Raising a lower bound with batches of operators: 4 electrons in 5 orbitals of the anion B[CH2-] with the three bonds at C each 16° out of plane

The anion CH₄B⁻ (SMILES B[CH2-]), with the three bonds at C each 16° out of plane. Bond lengths in Å: B–C 1.43; B–H3, B–H4 1.22. We keep 4 electrons in 5 localized RHF/cc-pVDZ orbitals, and freeze the other 12. Filled in the mean field: 1 = σ(B–H3), 2 = σ(B–H4). Empty: 3 = π*(B–C), 4 = σ*(B–H3), 5 = σ*(B–H4).

Let a_p and b_p remove an up and a down electron from orbital p, and E_pq = a_p†a_q + b_p†b_q. Then H = Σ h_pq E_pq + ½ Σ (pq|rs) (E_pq E_rs − δ_qr E_ps) is defined by these rounded integrals, with h_pq = h_qp and (pq|rs) = (qp|rs) = (rs|pq). Any others are set to zero. That can drop small repulsion integrals. With that and the rounding, this H is only a model of the active space. Energies are in millihartree.
h11 = −1522, h22 = −1522, h33 = −847, h44 = −795, h55 = −795, h12 = −97, h13 = 4, h14 = −60, h15 = −50, h23 = 4, h24 = −50, h25 = −60, h34 = 5, h35 = 5, h45 = −83
(11|11) = 612, (11|22) = 312, (11|33) = 350, (11|44) = 565, (11|55) = 354, (22|22) = 612, (22|33) = 350, (22|44) = 354, (22|55) = 565, (33|33) = 437, (33|44) = 385, (33|55) = 385, (44|44) = 575, (44|55) = 401, (55|55) = 575
(12|12) = 8, (13|13) = 23, (14|14) = 129, (15|15) = 18, (23|23) = 23, (24|24) = 18, (25|25) = 129, (34|34) = 24, (35|35) = 24, (45|45) = 25
(11|12) = 10, (11|14) = −55, (11|15) = −4, (11|23) = −2, (11|24) = 32, (11|25) = 62, (11|35) = −3, (11|45) = 14, (22|12) = 10, (22|13) = −2, (22|14) = 62, (22|15) = 32, (22|24) = −4, (22|25) = −55, (22|34) = −3, (22|45) = 14, (33|12) = 9, (33|13) = 3, (33|14) = 65, (33|15) = 3, (33|23) = 3, (33|24) = 3, (33|25) = 65, (33|34) = 3, (33|35) = 3, (33|45) = −9, (44|12) = 9, (44|14) = −25, (44|15) = −3, (44|24) = 23, (44|25) = 74, (44|35) = −2, (44|45) = 5, (55|12) = 9, (55|14) = 74, (55|15) = 23, (55|24) = −3, (55|25) = −25, (55|34) = −2, (55|45) = 5
(12|14) = 10, (12|15) = 10, (12|24) = 10, (12|25) = 10, (12|45) = 10, (13|23) = 12, (13|34) = 21, (13|35) = 11, (14|15) = 9, (14|24) = −5, (14|25) = 20, (14|45) = −8, (15|24) = 9, (15|25) = −5, (15|45) = 16, (23|34) = 11, (23|35) = 21, (24|25) = 9, (24|45) = 16, (25|45) = −8, (34|35) = 11

E₀ is the lowest energy of this finite-basis H for 4 electrons with total spin 0. ⟨H⟩ is linear in the moments γ_pq = ⟨E_pq⟩ and Γ(pq|rs) = ⟨E_pq E_rs⟩ − δ_qr γ_ps, the spin-free one- and two-electron reduced density matrices (RDMs). As H is real, we can take the state to be real, with γ_pq = γ_qp and Γ(pq|rs) = Γ(rs|pq) = Γ(qp|sr). Minimizing ⟨H⟩ over all values of the moments that meet a chosen set of necessary conditions is a semidefinite program, and gives a lower bound (the variational 2-RDM method, or bootstrap).

Our operators are the excitations E_pq, the triplet excitations M_pq = √6 b_p†a_q, the singlet pairs S_pq = b_q a_p + b_p a_q, the triplet pairs T_pq = √6 a_q a_p, the hole pairs S† and T†, and c_p = √2 a_p and c†. The square roots only clear fractions. Averaging a state over all directions of its spin leaves γ and Γ unchanged, so we always do so, for trial states too. Then γ and Γ determine the averages of our operators' products, through ⟨a_p†a_q⟩ = γ_pq/2, ⟨a_p†b_r†b_s a_q⟩ = [2Γ(pq|rs) + Γ(ps|rq)]/6 and ⟨a_p†a_r†a_s a_q⟩ = [Γ(pq|rs) − Γ(ps|rq)]/6, and the same with a and b exchanged.

The N-representability conditions that we impose are:
- Sum rules, two for the number of electrons and one for the total spin: Σ γ_pp = 4, Σ_r Γ(pq|rr) = 3γ_pq and Σ_r Γ(pr|rq) = 0.
- The square O†O has ⟨O†O⟩ ≥ 0 for every real combination O of the operators in a chosen basis, so that their moment matrix ⟨A†B⟩ is positive semidefinite. It has a block for each type of operator, and the constant 1 counts as type E. Complete blocks give the P (S, T), Q (S†, T†) and G (E, M) conditions.

For a cubic operator O, the three-body terms cancel in the anticommutator {O†, O} = O†O + OO†, which we take as its square. So ⟨{O†, O}⟩ ≥ 0 is one more condition on the same moments (Erdahl). Cubic operators in the basis get blocks of their own, with entries ⟨{A†, B}⟩. The blocks Ec and Ma hold the products E_pq c_r (spin 1/2) and M_pq a_r (spin 3/2), and if complete they give the T2 condition. Sc and Ta hold S_pq c_r (spin 1/2) and T_pq a_r (spin 3/2), and give T1. Not all are independent, as S_pq c_r + S_qr c_p + S_rp c_q = 0.

This H is small enough to diagonalize, so we do that first. To make a trial state, we take the main kets of the exact lowest state, and optimize and round their amplitudes. This trial state, which we don't normalize, gives an upper bound. In its kets, pq creates the singlet pair a_p†b_q† + a_q†b_p†, and pp creates a_p†b_p†.
ψ = 1000|11 22⟩ − 83|11 55⟩ − 83|22 44⟩ − 15|11 33⟩ − 15|22 33⟩ + 10|12 33⟩ − 8|11 44⟩ − 8|22 55⟩ − 7|11 45⟩ + 7|12 45⟩ − 7|22 45⟩ + 7|44 55⟩ − 6|12 44⟩ − 6|12 55⟩ + 4|11 25⟩ + 4|14 22⟩ − 4|14 25⟩ − 2|15 33⟩ − 2|24 33⟩ + |15 44⟩ + |24 55⟩
Its energy is U ≈ −3655.488, and its correlation energy, counted from its first ket, is 23. The orbitals hold 1.98, 1.98, 0.00, 0.01 and 0.01 electrons, each rounded separately. By the gap we mean U minus the lower bound, and by a gain or loss a rise or fall of the lower bound. We also use E₀ to judge our progress and decide when to stop.

We start with every linear and quadratic operator in the basis. The bound is then −3656.388.

For a large molecule, one solve for each operator is too slow, so here we add batches of up to 7. A candidate is an operator or small group that would give its block a negative eigenvalue at the minimizer, and its square is that of the lowest eigenvector. In each round we shortlist up to 80 candidates, by cheap estimates that use ψ. Choices are made before rounding, and ties or very near ties are broken arbitrarily. Gains, losses and computed bounds follow from the rounded gaps, so a very small gain or loss shows as zero. Moments, matrix entries, weights and other diagnostics are each rounded from unrounded values, so they can disagree in the last digits, or show as zero when small. Numbers are computed in floating point unless they are called proved. Proved bounds are rounded outwards, and the windows between them come from the printed numbers, as do percentages. By the minimizer we mean the optimal moments, taken near their analytic centre if they aren't unique.

If a square averages to −v at the minimizer, forcing it up to zero should raise the bound by about kv²/2, where k is its stiffness. A new operator often gains more than that, since it allows other squares too. One extra solve gives the stiffness of every square: 1/k = gᵀ(∇²Φ)⁻¹g, where g is the gradient of that average with respect to the independent moments, and Φ = −μ Σ log det is the interior-point solver's barrier, summed over the blocks and scalar inequalities, at the central path's point with μ = gap/200.

Candidates can overlap, if they push the minimizer the same way. With C_ij = g_iᵀ(∇²Φ)⁻¹g_j, the overlap of two is C_ij/√(C_ii C_jj), and a batch's joint estimate is the maximum of w·v − wᵀCw/2 over weights w ≥ 0. We fill batches in several ways: by violation per operator, by estimate per operator, by whatever adds most to the joint estimate per operator, and by estimate within each of the two most promising blocks, if that gives a full batch that is new. To offset the factors √6, we divide the violations in blocks Ma and Ta by 1.5 before comparing them. We then solve again for each batch and keep the best. The gains of single candidates and pairs are shown only for comparison, and the pairs are mostly those with the lowest and highest overlaps.

The dual solution is a certificate: it writes ⟨H⟩ as the bound plus nonnegative terms, such as weighted squares. A term's slack is its value in ψ, so the slacks add up to the gap and show where the bound, or ψ, falls short. In a tight certificate, an operator's square can therefore have a large weight only if the operator nearly annihilates ψ. A certificate's split into squares isn't unique, so squares that we quote in different places can come from different splits.

Round 1. The gap is 0.900.
Slack in each block or other part of the certificate, leaving out any that rounds to zero: E 0.48, M 0.09, S 0.09, S† 0.05, T 0.19.
Terms with most slack, taking at most one from each block: the square of E44 − E55 + 0.99 E11 − 0.99 E22 + … with weight 34 has 0.39; the square of T14 − T25 − 0.05 T45 + … with weight 68 has 0.18.
The candidates in any of the batches:
add | lowest eigenvector of the enlarged matrix | eigenvalue −v | eigenvector's square in ψ | k | kv²/2 | gain
M11a5, M12a4, M21a4, M22a5 | 0.8 M21a4 + 0.4 M11a5 − 0.4 M22a5 + 0.3 M12a4 | −0.0042 | 0.0015 | 52000 | 0.46 | 0.337
M41a5, M51a4, M52a5 | 0.7 M52a5 − 0.7 M51a4 − 0.2 M41a5 | −0.0029 | 0.00059 | 64000 | 0.27 | 0.230
S11c4, S12c5, S22c4 | 0.8 S11c4 − 0.6 S12c5 − 0.2 S22c4 | −0.0032 | 0.0017 | 39000 | 0.20 | 0.144
S11c5, S12c4, S22c5 | 0.8 S22c5 − 0.6 S12c4 − 0.2 S11c5 | −0.0032 | 0.0017 | 39000 | 0.20 | 0.144
Some pairs of them:
one | other | overlap | gain from both
M11a5, M12a4, M21a4, M22a5 | M41a5, M51a4, M52a5 | 0.30 | 0.435
M11a5, M12a4, M21a4, M22a5 | S11c4, S12c5, S22c4 | 0.66 | 0.337
M41a5, M51a4, M52a5 | S11c4, S12c5, S22c4 | 0.70 | 0.233
The batches:
filled by | candidates | sum of estimates | joint estimate | gain
most violated | S11c4, S12c5, S22c4; S11c5, S12c4, S22c5 | 0.40 | 0.25 | 0.211
highest estimates | M11a5, M12a4, M21a4, M22a5; M41a5, M51a4, M52a5 | 0.73 | 0.58 | 0.435
best joint estimate | M11a5, M12a4, M21a4, M22a5; M41a5, M51a4, M52a5 | 0.73 | 0.58 | 0.435
We keep M11a5, M12a4, M21a4, M22a5, M41a5, M51a4 and M52a5. Since M12a4 takes an electron from the nearly empty σ*(B–H3), and its adjoint puts an electron into the nearly full σ(B–H4), both nearly annihilate ψ, and its square averages to only 0.083 there. The new certificate has M12a4 in the square of M21a4 − 0.97 M22a5 − 0.53 M52a5 + 0.21 M12a4 + …, with weight 67, and its cross terms with M12a4 supply 27 of the coefficient 40 of Γ(14|52) in ⟨H⟩.

Round 2. The gap is 0.465.
The off-diagonal moments that lower the minimizer's energy most, relative to ψ, are Γ(13|13) = −0.043 (−0.030 in ψ; coefficient 23 in ⟨H⟩, counting every term with this moment), Γ(11|24) = −0.004 (0.000 in ψ; coefficient 64 in ⟨H⟩) and Γ(15|22) = −0.004 (0.000 in ψ; coefficient 64 in ⟨H⟩).
The candidates in any of the batches:
add | eigenvector | −v | in ψ | k | kv²/2 | gain
M11a4 | 0.6 M51a4 − 0.5 M52a5 + 0.4 M21a4 + 0.4 M11a4 + … | −0.00054 | 0.00020 | 53000 | 0.008 | 0.025
M12a5 | 0.9 M12a5 − 0.5 M52a5 + 0.1 M22a5 + 0.1 M51a4 + … | −0.0015 | 0.0019 | 20000 | 0.023 | 0.024
M12a5, M21a5 | 0.9 M12a5 − 0.4 M52a5 + 0.1 M21a5 + 0.1 M51a4 + … | −0.0025 | 0.0012 | 17000 | 0.053 | 0.058
M21a2 | 0.8 M21a2 + 0.4 M21a4 + 0.3 M52a5 − 0.3 M51a4 + … | −0.0013 | 0.00030 | 37000 | 0.031 | 0.048
M41a4 | 0.7 M41a4 − 0.6 M21a4 − 0.3 M11a5 + 0.2 M22a5 + … | −0.0012 | 0.00082 | 24000 | 0.017 | 0.029
M51a5 | 0.6 M51a5 + 0.5 M51a4 − 0.5 M52a5 + 0.3 M11a5 + … | −0.0010 | 0.00076 | 27000 | 0.014 | 0.034
M54a5 | 0.6 M54a5 − 0.5 M22a5 + 0.4 M21a4 − 0.3 M52a5 + … | −0.00067 | 0.00036 | 60000 | 0.013 | 0.028
S11c3, S22c3, S44c3, S55c3 | 0.9 S11c3 − 0.5 S22c3 + 0.07 S44c3 − 0.04 S55c3 | −0.0051 | 0.00034 | 9000 | 0.12 | 0.114
S24c5, S33c2, S55c2 | 0.8 S24c5 − 0.6 S55c2 + 0.1 S33c2 | −0.0010 | 0.0017 | 20000 | 0.010 | 0.010
Some pairs of them:
one | other | overlap | gain from both
M12a5 | S24c5, S33c2, S55c2 | 0.26 | 0.027
M12a5, M21a5 | S11c3, S22c3, S44c3, S55c3 | 0.60 | 0.127
M41a4 | M54a5 | −0.26 | 0.063
S11c3, S22c3, S44c3, S55c3 | S24c5, S33c2, S55c2 | 0.51 | 0.115
The batches:
filled by | candidates | sum of estimates | joint estimate | gain
most violated | S11c3, S22c3, S44c3, S55c3; M12a5; M21a2; M41a4 | 0.191 | 0.13 | 0.171
highest estimates | M21a2; S11c3, S22c3, S44c3, S55c3; M12a5, M21a5 | 0.204 | 0.13 | 0.166
best joint estimate | M21a2; M12a5, M21a5; S11c3, S22c3, S44c3, S55c3 | 0.204 | 0.13 | 0.166
block Sc only | S11c3, S22c3, S44c3, S55c3; S24c5, S33c2, S55c2 | 0.130 | 0.12 | 0.115
block Ma only | M21a2; M12a5, M21a5; M41a4; M54a5; M51a5; M11a4 | 0.136 | 0.086 | 0.256
We keep M11a4, M12a5, M21a2, M21a5, M41a4, M51a5 and M54a5. Since M21a5 takes an electron from the nearly empty σ*(B–H4), and its adjoint puts an electron into the nearly full σ(B–H3), both nearly annihilate ψ, and its square averages to only 0.083 there. The new certificate has M21a5 in the square of M12a5 − 0.92 M11a4 − 0.68 M21a4 + 0.18 M21a5 + …, with weight 65.

Round 3. The gap is 0.209.
Terms with most slack: the square of M12a5 − 0.96 M11a4 − 0.79 M52a5 + 0.6 M11a5 + … with weight 18 has 0.042; the square of S22† + 0.92 S11† + 0.47 S12† + 0.08 S55† + … with weight 50 has 0.029; the square of E14 − 0.89 E25 + 0.16 E55 + 0.15 E22 + … with weight 201 has 0.026.
Off the diagonal, the energy is lowered most by Γ(13|13) = −0.036 (−0.030 in ψ; coefficient 23 in ⟨H⟩), γ15 = 0.0014 (0.0000 in ψ; coefficient −100 in ⟨H⟩) and Γ(23|23) = −0.035 (−0.030 in ψ; coefficient 23 in ⟨H⟩).
The candidates in any of the batches:
add | eigenvector | −v | in ψ | k | kv²/2 | gain
M11a2 | 0.8 M11a2 − 0.5 M12a5 − 0.2 M51a4 − 0.2 M11a4 + … | −0.00065 | 0.00044 | 37000 | 0.008 | 0.014
M14a5 | 0.5 M21a4 − 0.4 M22a5 − 0.4 M41a4 − 0.008 M14a5 + … | −0.000081 | 0.00044 | 430000 | 0.001 | 0.003
M24a5 | 0.6 M52a5 + 0.4 M51a4 + 0.4 M51a5 − 0.015 M24a5 + … | −0.00052 | 0.00037 | 66000 | 0.009 | 0.016
M41a2 | 0.6 M12a5 + 0.5 M11a4 + 0.4 M21a4 + 0.019 M41a2 + … | −0.00036 | 0.00059 | 75000 | 0.005 | 0.010
M42a4 | 0.7 M42a4 + 0.4 M52a5 − 0.3 M12a5 − 0.3 M11a4 + … | −0.00041 | 0.00034 | 72000 | 0.006 | 0.016
M42a5 | 0.7 M11a5 − 0.4 M42a5 − 0.3 M21a2 + 0.3 M51a5 + … | −0.00029 | 0.00047 | 48000 | 0.002 | 0.007
M51a2 | 0.6 M11a5 − 0.5 M21a4 − 0.4 M12a5 + 0.024 M51a2 + … | −0.00070 | 0.00078 | 28000 | 0.007 | 0.011
M52a4 | 0.6 M11a5 + 0.5 M51a5 − 0.4 M21a2 + 0.1 M52a4 + … | −0.00048 | 0.00060 | 60000 | 0.007 | 0.009
S11c3, S22c3, S44c3, S55c3 | 0.7 S22c3 − 0.7 S11c3 + 0.06 S55c3 − 0.05 S44c3 | −0.0026 | 0.00011 | 17000 | 0.057 | 0.046
Some pairs of them:
one | other | overlap | gain from both
M11a2 | M14a5 | −0.11 | 0.017
M14a5 | M51a2 | 0.10 | 0.015
M24a5 | M52a4 | 0.69 | 0.038
M42a4 | M42a5 | 0.81 | 0.028
The batches:
filled by | candidates | sum of estimates | joint estimate | gain
most violated | S11c3, S22c3, S44c3, S55c3; M51a2; M11a2; M24a5 | 0.081 | 0.073 | 0.078
highest estimates | S11c3, S22c3, S44c3, S55c3; M24a5; M11a2; M52a4 | 0.081 | 0.075 | 0.079
best joint estimate | S11c3, S22c3, S44c3, S55c3; M52a4; M11a2; M14a5 | 0.073 | 0.075 | 0.100
block Ma only | M24a5; M11a2; M52a4; M51a2; M42a4; M41a2; M42a5 | 0.044 | 0.020 | 0.139
We keep M11a2, M24a5, M41a2, M42a4, M42a5, M51a2 and M52a4.

With 21 operators added, the bound is −3655.558 and the gap is 0.070. We stop here, because little is left to gain in this way.

To judge what completing one block would gain, we can add up kv²/2 over the negative eigenvectors that it would have at the last minimizer:
block | lowest eigenvalue | Σ kv²/2 | gain
Ec | −0.00058 | 0.023 | 0.047
Ma | −0.00066 | 0.005 | 0.018
Sc | −0.0010 | 0.011 | 0.026
Ta | 0 | 0 | 0.000
Completing every cubic block would leave a gap of 0.022.

Call an orbital full if it holds over 1.5 electrons in ψ, empty if under 0.5, and otherwise half-full. This is what the bound loses when a whole class of operators is taken out of the basis, leaving aside the constant and any linear operators:
block | takes electrons from | puts them into | operators | loss
Ma | full, full | full | 2 | 0.044
Ma | empty, full | full | 7 | 0.330
Ma | empty, empty | full | 1 | 0.056
Ma | full, full | empty | 2 | 0.037
Ma | empty, full | empty | 8 | 0.141
Ma | empty, empty | empty | 1 | 0.017

The sum-of-squares certificate for the conditions that we chose, rounded to rational numbers and verified in exact arithmetic, proves E₀ ≥ −3655.558. These are some of its main squares:
weight | operator | slack
237 | S44 + 0.12 S45 + 0.08 S11 + 0.05 S55 + … | 0.007
235 | S55 − 0.2 S45 + 0.08 S22 + 0.05 S14 + … | 0.004
138 | M42a4 + 0.27 M11a2 − 0.19 M51a4 + 0.17 M21a2 + … | 0.003
106 | M52a5 − 0.29 M21a4 + 0.27 M22a5 − 0.25 M42a5 + … | 0.004
52 | M12a5 + 0.52 M22a5 + 0.45 M54a5 − 0.42 M11a5 + … | 0.003
46 | M11a4 + 0.81 M21a4 + 0.58 M41a4 − 0.37 M54a5 + … | 0.002
To see why S44 and S11 go together, note that S44|22 44⟩ = S11|11 22⟩. These kets have amplitudes −83 and 1000 in ψ, so they cancel in S44 + 0.083 S11. Its square averages to 0.00056 in ψ, against 0.028 for S44 alone.
Note that S55|11 55⟩ = S22|11 22⟩. These kets have amplitudes −83 and 1000 in ψ, so they cancel in S55 + 0.083 S22. Its square averages to 0.00056 in ψ, against 0.028 for S55 alone.

With the trial state, we have proved −3655.558 ≤ E₀ ≤ −3655.487, a window of 0.071, or 0.31% of ψ's correlation energy. Our earlier diagonalization gave E₀ ≈ −3655.509, so the lower bound is off by 0.049 and the upper by 0.022.